Confining the equilibrium size of ¹Ag in two electrons on charges 1, 1/2, 1 and 1/2 (square)

Two electrons move in the continuum around fixed point charges: X(1), X(2), X(3) and X(4) go round a square of side R. In atomic units Ĥ = h₁ + h₂ + 1/r₁₂ + C/R, with h = −∇²/2 − 1/r_X(1) − (1/2)/r_X(2) − 1/r_X(3) − (1/2)/r_X(4). Here C/R is the centres' exact repulsion, so C is 4·(1/2)/1 + (1/4)/1.414 + 1/1.414 ≈ 2.884. The point group is D2h, with X(1) at (0.71, 0, 0)R, X(2) at (0, 0.71, 0)R, X(3) at (−0.71, 0, 0)R and X(4) at (0, −0.71, 0)R. E(R) is the lowest level in ¹Ag (totally symmetric). Where is its minimum, with the shape held fixed?

Bounds are rounded outwards (lower ones down, upper ones up), C is rounded down in the bound for small R, and each chord's constant term comes from its rounded slope. Gaps and percentages come from the printed numbers, and the gaps are rounded up.

At each size, h is replaced by certified lower bounds on its levels, and 1/r₁₂ by the smaller (Q r₁₂ Q)⁻¹ on a set Q of orbital pairs. That is Bazley's lower bound on E, and it also gives a ρ below the next level. A normalized ψ of K correlated Gaussians gives the upper bound λ, with residual r = (Ĥ − λ)ψ. For a shift c that makes Ĥ + c positive, (Ĥ − E)(Ĥ − ρ)/(Ĥ + c) ≥ 0. This weighted form of Temple's inequality puts E within the gap μ(ρ + c)/(ρ − λ) of λ, for a certified μ ≥ ⟨r|(Ĥ + c)⁻¹|r⟩, rounded up far enough to cover the rounding of λ. An uncertified scan with a small basis locates the well and guides the choice of sizes. At R = 1.77, where ρ = −0.378 and c = 3.271:

K | λ | weighted gap
8 | −1.0450 | 0.00853·2.893/0.6670 ≤ 0.0370
16 | −1.04780 | 0.00203·2.893/0.66980 ≤ 0.00877
32 | −1.04851 | 0.000283·2.893/0.67051 ≤ 0.00123
64 | −1.048602 | 2.94×10⁻⁵·2.893/0.670602 ≤ 0.000127
128 | −1.0486117 | 2.85×10⁻⁶·2.893/0.6706117 ≤ 0.0000123
256 | −1.04861260 | 3.86×10⁻⁷·2.893/0.67061260 ≤ 0.00000167

The well's lowest upper bound is U = −1.04861260, at R = 1.77. Other sizes, each with its own c, can do with fewer Gaussians where they lie well above that:

R | Bazley | ρ | K | λ | weighted gap | best lower bound L | seconds
0.5 | 0.6359 | 2.171 | 8 | 0.6859 | 0.00895·6.804/1.4851 ≤ 0.0411 | 0.6448 | 7.0
1.15 | −0.9688 | 0.011 | 16 | −0.93823 | 0.00144·3.604/0.94923 ≤ 0.00547 | −0.94370 | 8.0
1.58 | −1.0623 | −0.312 | 64 | −1.042878 | 2.98×10⁻⁵·2.963/0.730878 ≤ 0.000121 | −1.042999 | 15
1.715 | −1.0640 | −0.359 | 128 | −1.0482210 | 2.93×10⁻⁶·2.86/0.6892210 ≤ 0.0000122 | −1.0482332 | 32
1.753 | −1.0679 | −0.372 | 256 | −1.04858225 | 3.94×10⁻⁷·2.883/0.67658225 ≤ 0.00000168 | −1.04858393 | 110
1.763 | −1.0676 | −0.376 | 256 | −1.04860939 | 3.61×10⁻⁷·2.889/0.67260939 ≤ 0.00000156 | −1.04861095 | 110
1.77 | −1.0673 | −0.378 | 256 | −1.04861260 | 3.86×10⁻⁷·2.893/0.67061260 ≤ 0.00000167 | −1.04861427 | 130
1.7735 | −1.0673 | −0.379 | 256 | −1.04860944 | 3.96×10⁻⁷·2.895/0.66960944 ≤ 0.00000172 | −1.04861116 | 140
1.783 | −1.0671 | −0.382 | 256 | −1.04858525 | 3.40×10⁻⁷·2.901/0.66658525 ≤ 0.00000148 | −1.04858673 | 130
1.82 | −1.0661 | −0.384 | 128 | −1.0482838 | 3.24×10⁻⁶·2.732/0.6642838 ≤ 0.0000134 | −1.0482972 | 35
1.95 | −1.0605 | −0.421 | 64 | −1.045084 | 3.04×10⁻⁵·2.801/0.624084 ≤ 0.000137 | −1.045221 | 13
2.4 | −1.0311 | −0.583 | 32 | −1.02154 | 0.000289·2.436/0.43854 ≤ 0.00161 | −1.02315 | 8.7
3.5 | −0.9804 | −0.720 | 8 | −0.9727 | 0.00610·2.377/0.2527 ≤ 0.0574 | −0.9804 | 6.3
4.15 | −0.9705 | −0.722 | 8 | −0.9669 | 0.00380·2.444/0.2449 ≤ 0.0380 | −0.9705 | 7.1
4.5 | −0.9715 | −0.720 | 32 | −0.968519 | 7.20×10⁻⁵·2.48/0.248519 ≤ 0.000719 | −0.969238 | 8.9
4.8 | −0.9701 | −0.713 | 8 | −0.9679 | 0.00188·2.527/0.2549 ≤ 0.0187 | −0.9701 | 6.5
5.5 | −0.9717 | −0.700 | 8 | −0.9702 | 0.00138·2.616/0.2702 ≤ 0.0134 | −0.9717 | 5.0
6.7 | −0.9759 | −0.683 | 8 | −0.97448 | 0.000756·2.707/0.29148 ≤ 0.00703 | −0.9759 | 6.8
8.5 | −0.9801 | −0.666 | 8 | −0.97936 | 0.000676·2.835/0.31336 ≤ 0.00612 | −0.9801 | 6.0

Scaling lengths by R turns R²Ĥ into a kinetic energy plus R times a fixed potential, so R²E is concave and lies above its chords. Between sizes a and b, R²(E − U) is therefore at least its own chord less |U|(R − a)(b − R). Give each size with L > U the reach w = R√((L − U)/|U|), rounded down. By Cauchy–Schwarz, E stays above U between two sizes whose reaches add up to more than the step between them:

R | L − U | w | w + next w, against the step
0.5 | 1.69341260 | 0.635 | 0.998 > 0.65
1.15 | 0.10491260 | 0.363 | 0.478 > 0.43
1.58 | 0.00561360 | 0.115 | 0.1476 > 0.135
1.715 | 0.00037940 | 0.0326 | 0.04176 > 0.038
1.753 | 0.00002867 | 0.00916 | 0.01137 > 0.01
1.763 | 0.00000165 | 0.00221 | —
1.77 | −0.00000167 | no reach | —
1.7735 | 0.00000144 | 0.00207 | 0.01092 > 0.0095
1.783 | 0.00002587 | 0.00885 | 0.04035 > 0.037
1.82 | 0.00031540 | 0.0315 | 0.1415 > 0.13
1.95 | 0.00339160 | 0.11 | 0.483 > 0.45
2.4 | 0.02546260 | 0.373 | 1.265 > 1.1
3.5 | 0.06821260 | 0.892 | 2.022 > 0.65
4.15 | 0.07811260 | 1.13 | 2.36 > 0.35
4.5 | 0.07937460 | 1.23 | 2.54 > 0.3
4.8 | 0.07851260 | 1.31 | 2.79 > 0.7
5.5 | 0.07691260 | 1.48 | 3.24 > 1.2
6.7 | 0.07271260 | 1.76 | 3.93 > 1.8
8.5 | 0.06851260 | 2.17 | —

For small R, uniting the centres and dropping the electrons' repulsion (1s², charge 3) gives E ≥ −9 + 2.8838/R, which is at least 0.61 up to R = 0.3. Its reach there is 0.377, and 1.012 > 0.2 joins it to R = 0.5. Over R ≤ 8.5, then, E is lowest between R = 1.763 and 1.7735 (±0.30%), which proves a local minimum. The chords there, rounded down to R²E ≥ 3.27482058 − 3.70622838R and 3.28675298 − 3.71296985R, keep E above −1.0486169 and −1.0486144, so that minimum is in [−1.0486169, −1.04861260]. E is at least −0.969238 at R = 4.5 and down to −0.97936 or less at 8.5, so a barrier separates the well from the latter size. Scaling a trial function of kinetic energy T from its own size a gives E(R) ≤ T(a/R)² + (λ − T)(a/R). That is weakest between R = 2.4 and 3.5, where T = 0.8797 and 0.9087, and keeps E below −0.958 all the way. So the barrier is between 0.07937460 and 0.0906169 high. The minimum is between 0.04861260 and 0.0486169 below separated centres with one 1s electron on a charge 1 and one 1s electron on another charge 1 (−1/2 − 1/2 = −1), a depth known to ±0.0044%. Other ways of breaking up, or of changing shape, may lie lower. Bazley's bounds alone first exceed U at R = 1.15 and 2.4, going outwards.